Cutting planes from counting electrons and coupling spins: the valence electrons of MgGe at 5.15 Å

MgGe, with its nuclei 5.15 Å apart along z. We keep 6 electrons in 8 delocalized ROHF/def2-TZVP orbitals of the triplet, named by their main parts, and freeze the other 38. Filled in the mean field: 1 = s(Ge), 2 = s(Mg). Half filled: 3 = px(Ge), 4 = py(Ge). Empty: 5 = pz(Ge) − pz(Mg), 6 = px(Mg), 7 = py(Mg), 8 = pz(Ge) + pz(Mg).

H = Σ h_pq E_pq + ½ Σ (pq|rs)(E_pq E_rs − δ_qr E_ps), where E_pq = a_p†a_q + b_p†b_q, and a and b annihilate up and down electrons. Our bounds are for this finite model, defined by these rounded integrals, with h_pq = h_qp, (pq|rs) = (qp|rs) = (rs|pq) and all others zero. Repulsion integrals under 3 were replaced by their mean field. All energies are in millihartree.
h11 = −1799, h22 = −947, h33 = −1405, h44 = −1405, h55 = −1333, h66 = −778, h77 = −778, h88 = −917, h12 = 11, h15 = 24, h18 = 29, h25 = 61, h28 = −61, h36 = 15, h47 = 15, h58 = −233
(11|11) = 407, (11|22) = 104, (11|33) = 354, (11|44) = 354, (11|55) = 317, (11|66) = 99, (11|77) = 99, (11|88) = 157, (22|22) = 278, (22|33) = 102, (22|44) = 102, (22|55) = 133, (22|66) = 254, (22|77) = 254, (22|88) = 230, (33|33) = 344, (33|44) = 305, (33|55) = 274, (33|66) = 98, (33|77) = 97, (33|88) = 144, (44|44) = 344, (44|55) = 274, (44|66) = 97, (44|77) = 98, (44|88) = 144, (55|55) = 284, (55|66) = 124, (55|77) = 124, (55|88) = 172, (66|66) = 256, (66|77) = 227, (66|88) = 206, (77|77) = 256, (77|88) = 206, (88|88) = 220
(13|13) = 76, (14|14) = 76, (15|15) = 64, (18|18) = 16, (25|25) = 12, (26|26) = 56, (27|27) = 56, (28|28) = 47, (34|34) = 20, (35|35) = 16, (38|38) = 4, (45|45) = 16, (48|48) = 4, (56|56) = 3, (57|57) = 3, (58|58) = 59, (67|67) = 14, (68|68) = 12, (78|78) = 12
(11|12) = −5, (11|15) = 3, (11|18) = −8, (11|25) = −20, (11|28) = 14, (11|36) = −6, (11|47) = −6, (11|58) = 100, (22|12) = 3, (22|15) = −14, (22|18) = −4, (22|25) = 9, (22|28) = 6, (22|58) = −56, (33|12) = −4, (33|18) = −6, (33|25) = −17, (33|28) = 14, (33|36) = −5, (33|47) = −4, (33|58) = 81, (44|12) = −4, (44|18) = −6, (44|25) = −17, (44|28) = 14, (44|36) = −4, (44|47) = −5, (44|58) = 81, (55|12) = −3, (55|18) = −5, (55|25) = −15, (55|28) = 12, (55|36) = −3, (55|47) = −3, (55|58) = 69, (66|15) = −12, (66|18) = −4, (66|25) = 9, (66|28) = 4, (66|58) = −47, (77|15) = −12, (77|18) = −4, (77|25) = 9, (77|28) = 4, (77|58) = −47, (88|15) = −12, (88|18) = −5, (88|25) = 3, (88|28) = 5, (88|58) = −27
(12|15) = −3, (12|58) = −3, (13|26) = 3, (14|27) = 3, (15|18) = 31, (15|28) = −5, (15|58) = 7, (25|28) = −21, (25|58) = −11, (26|56) = 4, (27|57) = 4, (28|58) = 6, (35|38) = 8, (45|48) = 8, (56|68) = −5, (57|78) = −5

How far can a lower bound on the energy E of the lowest triplet be raised by linear inequalities that can be derived by hand, with no new matrix conditions? The variational 2-RDM (two-electron reduced density matrix) lower bound, or bootstrap, is a semidefinite program. Its unknowns are the one- and two-body moments (expectation values), and it minimizes ⟨H⟩ under conditions that the true state meets. The moments that it finds, the minimizer, need not be those of any state. They can be taken real, and averaged over spin rotations and the changes of orbitals' signs that leave H unchanged. For an open shell, averaging over rotations makes the program smaller but the bound weaker. We start with the sum rules ⟨N⟩ = 6, ⟨E_pq N⟩ = 6⟨E_pq⟩ and ⟨S²⟩ = 2, and with ⟨O†O⟩ ≥ 0 for every O that removes two electrons (the P condition), adds two (Q) or moves one (G). At each step we try several further conditions, and keep the cheapest that gains at least half as much as the best.

For orbital 1, say, n1 = E11, m1 = 2 − n1, q1 = n1 − 1, S1 is its spin, and z1, s1 and d1 project on zero, single and double occupation. A configuration lists the number of electrons in each orbital. The upper bound comes from a trial state, here the lowest triplet eigenvector, at −5282.386. Its main configurations, with their weights rounded down, are 22110000 90.7%, 20110200 2.5%, 20110020 2.5%, 20110002 1.6%, 02112000 0.93%, 20111001 0.88%. Numbers are computed in floating point unless they are called proved. Proved bounds are rounded outwards. Unproved energies and gains can be off by 1 in their last digit, as we round them so that they add up. Working uses the printed numbers, an expectation value given without working uses the unrounded moments, and a 0 may be a small number rounded.

Step 1. P, Q and G give −5288.036, which leaves a gap of 5.650. We show a few of the moments, rounded, in units of 10⁻⁴. We mostly pick ones that differ a lot from the trial state's, or that a test below depends on.
moment | meaning | trial state | minimizer
d7 | py(Mg) doubly occupied | 258 | 272
n5 | electrons in orbital 5 | 367 | 3263
s3 | px(Ge) singly occupied | 9999 | 8460
S1·S3 | spin correlation of s(Ge) and px(Ge) | 0 | 147
S1·S4 | spin correlation of s(Ge) and py(Ge) | 0 | 147
S4·S7 | spin correlation of py(Ge) and py(Mg) | 0 | −126
E85 | an electron from orbital 5 to orbital 8 | −111 | 910
Against the trial state, the minimizer changes the terms of H that move no electrons by +24.18. Among the others, it saves most on moving an electron from orbital 5 to orbital 8 (−18.31).

To find the numbered tests, we scan thousands of simple inequalities at the minimizer, and pick a few that it breaks, favouring short ones with a large estimated gain.

(1) While s(Ge) holds one electron, the other orbitals have spin ½ or 3/2, to make 1 in all. Then S1·S = ½(S² + S1² − (S − S1)²) is 1 or −½. So S1·S ≤ s1.
⟨S1·S⟩ = ⟨¾ s1 + S1·S2 + S1·S3 + S1·S4 + S1·S5 + S1·S6 + S1·S7 + S1·S8⟩ = ¾(9) + 0 + 147 + 147 + 35 + (−3) + (−3) + 7 ≈ 337
⟨s1 − S1·S⟩ = 9 − 337 = −328, which is impossible. The trial state gives 1.6.

(2) The spin of py(Mg) can't pair fully with s(Mg) and py(Ge) at once. They have spin j ≤ 1, and its product with a spin ½ is at least −(j + 1)/2. So S7·(S2 + S4) ≥ −s7.
⟨s7 + S2·S7 + S4·S7⟩ = 5 + (−2) + (−126) = −123, which is impossible. The trial state gives 0.3.

(3) The spin of py(Ge) can couple to s(Ge) only while that holds one electron, and S1·S4 is −¾ in a singlet and ¼ in a triplet. So S1·S4 ≤ ¼ s1.
⟨¼ s1 − S1·S4⟩ = ¼(9) − 147 ≈ −145, which is impossible. The trial state gives 0.4.

A triangle inequality says that the probabilities of an occupation pattern on three spin orbitals and of its opposite have a nonnegative sum.
A condition's cost is its number of Lagrange multipliers: one for an equation or inequality, and r(r + 1)/2 for each spin block with r rows, which makes 6304 for P, Q and G. Its gain is the rise in the bound when we add it and solve again.
condition | cost | gain
(1) alone | 1 | 3.106
(2) alone | 1 | 0.022
(3) alone | 1 | 1.228
(1) for every choice of orbitals | 8 | 3.106
(3) for every choice of orbitals | 56 | 3.371
(2) for every choice of orbitals | 168 | 0.081
all triangle inequalities | 1120 | 3.024
We keep (1) alone, and the gap falls to 2.544.

Step 2.
moment | meaning | trial state | minimizer
n5 | electrons in orbital 5 | 367 | 2513
s3 | px(Ge) singly occupied | 9999 | 8903
z1 | s(Ge) empty | 148 | 185
S1·S2 | spin correlation of s(Ge) and s(Mg) | 0 | −82
E85 | an electron from orbital 5 to orbital 8 | −111 | 613

(4) Let T = S1 + S2 + S6, the spin of s(Ge), s(Mg) and px(Mg), and X = s2 − s1 − s6. If just 2 is singly occupied, X = 1 and a spin is left over, so T² ≥ ¾. Otherwise X ≤ 0. So T² ≥ ¾X.
⟨T² − ¾X⟩ = ⟨(3/2) s1 + (3/2) s6 + 2 S1·S2 + 2 S1·S6 + 2 S2·S6⟩ = (3/2)(37) + (3/2)(6) + 2(−82) + 2(−3) + 2(0) = −105.5, which is impossible. The trial state gives 4.7.

(5) W = 3 S1·S2 + S1·S5 vanishes unless s(Ge) has an unpaired electron. If only orbital 2 has one too, W ≥ −9/4, and if only 5 has, W ≥ −¾. If both have, W is 1 in the quartet and −1 ± ½√7 in the doublets. So, rounding down, W ≥ −(19/8) s1.
⟨(19/8) s1 + 3 S1·S2 + S1·S5⟩ = (19/8)(37) + 3(−82) + (−30) ≈ −188, which is impossible. The trial state gives 5.5.

(6) An odd number of electrons in s(Mg) leaves a net spin. With Y = m2 − 1 and T = 2 S1 + S2, Y + 2Tz is odd, so its square is at least 1, and averaging over rotations gives 3Y² + 4T² ≥ 3.
⟨Y²⟩ = ⟨1 − m2 + 2 z2⟩ = 10000 − 1820 + 2(717) = 9614
⟨T²⟩ = ⟨3 s1 + ¾ s2 + 4 S1·S2⟩ = 3(37) + ¾(387) + 4(−82) ≈ 73
⟨3Y² + 4T² − 3⟩ = 3(9614) + 4(73) − 30000 = −866, which is impossible. The trial state gives 35.

condition | cost | gain
(4) alone | 1 | 0.126
(5) alone | 1 | 0.244
(6) alone | 1 | 0.186
(6) for every choice of orbitals | 56 | 0.243
(3) for every choice of orbitals | 56 | 0.297
(4) for every choice of orbitals | 168 | 0.190
(5) for every choice of orbitals | 336 | 0.266
all triangle inequalities | 1120 | 0.323
The last addition has cut the gain of (3) for every choice of orbitals from 3.371 to 0.297. We keep (5) alone, and the gap falls to 2.300.

Step 3.
moment | meaning | trial state | minimizer
n5 | electrons in orbital 5 | 367 | 2434
n6n8 | electrons in px(Mg) times electrons in orbital 8 | 3 | 143
S3·S6 | spin correlation of px(Ge) and px(Mg) | 0 | −96
S4·S7 | spin correlation of py(Ge) and py(Mg) | 0 | −96
E85 | an electron from orbital 5 to orbital 8 | −111 | 602

(7) An odd number of electrons in px(Ge) leaves a net spin. With Y = q3 and T = S3 + 2 S6, Y + 2Tz is odd, so 3Y² + 4T² ≥ 3.
⟨Y²⟩ = ⟨1 − s3⟩ = 10000 − 8837 = 1163
⟨T²⟩ = ⟨¾ s3 + 3 s6 + 4 S3·S6⟩ = ¾(8837) + 3(8) + 4(−96) ≈ 6268
⟨3Y² + 4T² − 3⟩ = 3(1163) + 4(6268) − 30000 = −1439, which is impossible. The trial state gives 8.

(8) W = 2 S4·S7 + S3·S7 vanishes unless py(Mg) has an unpaired electron. If only orbital 4 has one too, W ≥ −3/2, and if only 3 has, W ≥ −¾. If both have, W is ¾ in the quartet and −¾ ± ½√3 in the doublets. So, rounding down, W ≥ −(13/8) s7.
⟨(13/8) s7 + 2 S4·S7 + S3·S7⟩ = (13/8)(8) + 2(−96) + (−41) = −220, which is impossible. The trial state gives 1.1.

(9) An orbital that is empty or doubly occupied acts as a spin ½ (Anderson's pseudospin), which adding a pair flips. W = ¼[(n6 − 1)(n8 − 1) + (E68² + E86²)] is a product of the pseudospins of px(Mg) and orbital 8. It is ¼ or −¾ if neither is singly occupied, and otherwise 0. So W ≤ ¼(1 − s8).
⟨¼(1 − s8) − W⟩ = ⟨¼ n6 + ½ d8 − ¼ n6n8 − ½ E86²⟩ = ¼(554) + ½(201) − ¼(143) − ½(440) = −16.75, which is impossible. The trial state gives 7.6. Mixing in 16.75/24.35 ≈ 69% of the trial state would repair it, so alone it can close at most that much of the gap.

condition | cost | gain
(7) alone | 1 | 0.009
(8) alone | 1 | 0.006
(9) alone | 1 | 0.006
(7), (8) and (9) | 3 | 0.021
(7) for every choice of orbitals | 56 | 0.021
(9) for every choice of orbitals | 56 | 0.021
(3) for every choice of orbitals | 56 | 0.053
(8) for every choice of orbitals | 336 | 0.028
all triangle inequalities | 1120 | 0.083
We keep (3) for every choice of orbitals, and the gap falls to 2.247.

Step 4.
moment | meaning | trial state | minimizer
n5 | electrons in orbital 5 | 367 | 2682
s3 | px(Ge) singly occupied | 9999 | 8687
n7n8 | electrons in py(Mg) times electrons in orbital 8 | 3 | 146
S4·S7 | spin correlation of py(Ge) and py(Mg) | 0 | −79
E85 | an electron from orbital 5 to orbital 8 | −111 | 704
Against the trial state, the minimizer changes the terms of H that move no electrons by +16.81. Among the others, it saves most on moving an electron from orbital 5 to orbital 8 (−13.62).

(10) W = ¼[(n7 − 1)(n8 − 1) + (E78² + E87²)] is a product of the pseudospins of py(Mg) and orbital 8. It is ¼ or −¾ if neither is singly occupied, and otherwise 0. So W ≤ ¼(1 − s8).
⟨¼(1 − s8) − W⟩ = ⟨¼ n7 + ½ d8 − ¼ n7n8 − ½ E87²⟩ = ¼(550) + ½(199) − ¼(146) − ½(441) = −20, which is impossible. The trial state gives 7.6. So alone it can close at most 20/27.6 ≈ 72% of the gap.

(11) The spin of py(Mg) can't pair fully with px(Ge) and py(Ge) at once. They have spin j ≤ 1. So S7·(S3 + S4) ≥ −s7.
⟨s7 + S3·S7 + S4·S7⟩ = 4 + (−22) + (−79) = −97, which is impossible. The trial state gives 0.7.

(12) An odd number of electrons in py(Ge) leaves a net spin. With Y = q4 and T = S4 + 2 S6 + 2 S7, Y + 2Tz is odd, so 3Y² + 4T² ≥ 3.
⟨Y²⟩ = ⟨1 − s4⟩ = 10000 − 8687 = 1313
⟨T²⟩ = ⟨¾ s4 + 3 s6 + 3 s7 + 4 S4·S6 + 4 S4·S7 + 8 S6·S7⟩ = ¾(8687) + 3(4) + 3(4) + 4(−22) + 4(−79) + 8(1) ≈ 6143
⟨3Y² + 4T² − 3⟩ = 3(1313) + 4(6143) − 30000 = −1489, which is impossible. The trial state gives 16.8.

condition | cost | gain
(10) alone | 1 | 0.011
(11) alone | 1 | 0.012
(12) alone | 1 | 0.010
(10), (11) and (12) | 3 | 0.023
(10) for every choice of orbitals | 56 | 0.027
(11) for every choice of orbitals | 168 | 0.031
(12) for every choice of orbitals | 168 | 0.028
(8) for every choice of orbitals | 336 | 0.031
all triangle inequalities | 1120 | 0.075
We keep all triangle inequalities, and the gap falls to 2.172.

Step 5.
moment | meaning | trial state | minimizer
n5 | electrons in orbital 5 | 367 | 2557
q3 | excess electrons in px(Ge) | 0 | −1242
s3 | px(Ge) singly occupied | 9999 | 8744
n5n6 | electrons in orbital 5 times electrons in px(Mg) | 13 | 560
E85 | an electron from orbital 5 to orbital 8 | −111 | 656

(13) An odd number of electrons in s(Ge) and px(Mg) leaves a net spin. With Y = m1 − 2 q3 − n6 − 1 and T = S1 + S6, Y + 2Tz is odd, so 3Y² + 4T² ≥ 3.
⟨Y²⟩ = ⟨5 − m1 + 4 q3 + 3 n6 + 2 z1 − 4 s3 + 2 d6 − 4 m1q3 − 2 m1n6 + 4 q3n6⟩ = 50000 − 377 + 4(−1242) + 3(550) + 2(187) − 4(8744) + 2(272) − 4(15) − 2(205) + 4(−530) = 9657
⟨T²⟩ = ⟨¾ s1 + ¾ s6 + 2 S1·S6⟩ = ¾(3) + ¾(5) + 2(−1) = 4
⟨3Y² + 4T² − 3⟩ = 3(9657) + 4(4) − 30000 = −1013, which is impossible. The trial state gives 6117. So alone it can close at most 1013/7130 ≈ 14% of the gap.

(14) W = ¼[(n5 − 1)(n6 − 1) + (E56² + E65²)] is a product of the pseudospins of orbital 5 and px(Mg). It is ¼ or −¾ if neither is singly occupied, and otherwise 0. So W ≤ ¼(1 − s5).
⟨¼(1 − s5) − W⟩ = ⟨¼ n6 + ½ d5 − ¼ n5n6 − ½ E65²⟩ = ¼(550) + ½(119) − ¼(560) − ½(197) = −41.5, which is impossible. The trial state gives 125. So alone it can close at most 41.5/166.5 ≈ 25% of the gap.

condition | cost | gain
(13) alone | 1 | 0.004
(14) alone | 1 | 0.011
(14) for every choice of orbitals | 56 | 0.025
(13) for every choice of orbitals | 168 | 0.008
(11) for every choice of orbitals | 168 | 0.003
(8) for every choice of orbitals | 336 | 0.002
We keep (14) for every choice of orbitals, and the gap falls to 2.147.

Erdahl's T1 condition is ⟨O†O + OO†⟩ ≥ 0 for any sum O of products of three annihilators. The three-body terms cancel. T2 is like T1, but for products of a creator followed by two annihilators. T2′ extends T2 by letting each of its two squares add its own single annihilators, on any of the same orbitals, to O.
These five additions cost 1234, and close 62% of the gap. Leaving out each addition in turn would lose 0.017, 0.000, 0.045, 0.073 and 0.025. So (5) could now be dropped. For comparison, P, Q and G would leave 3.764 with all of T1 at a cost of 15792, or 0.402 with all of T2′ at a cost of 164856. On top of all of T2′, our inequalities would still gain 0.006, so it doesn't imply them all.

For the member of the multiplet with Sz = S, which S₊ annihilates, instead of the average over rotations, P, Q and G alone would cost 18200 and leave an energy gap of 0.764.

For the conditions that we kept, the Lagrange multipliers write H as a constant plus terms with nonnegative expectation values (a sum-of-squares certificate, too long to print). Rounding them and the trial state, checking in exact arithmetic and rounding the result outwards proves −5284.534 ≤ E ≤ −5282.385.
Evaluating the certificate in the trial state shows where the remaining gap is, rounded so as to add up: 0.779 in P, 0.140 in Q, 1.088 in G, 0.013 in (1), 0.013 in (3) for every choice of orbitals, 0.006 in all triangle inequalities and 0.108 in (14) for every choice of orbitals. The other condition has under 0.001.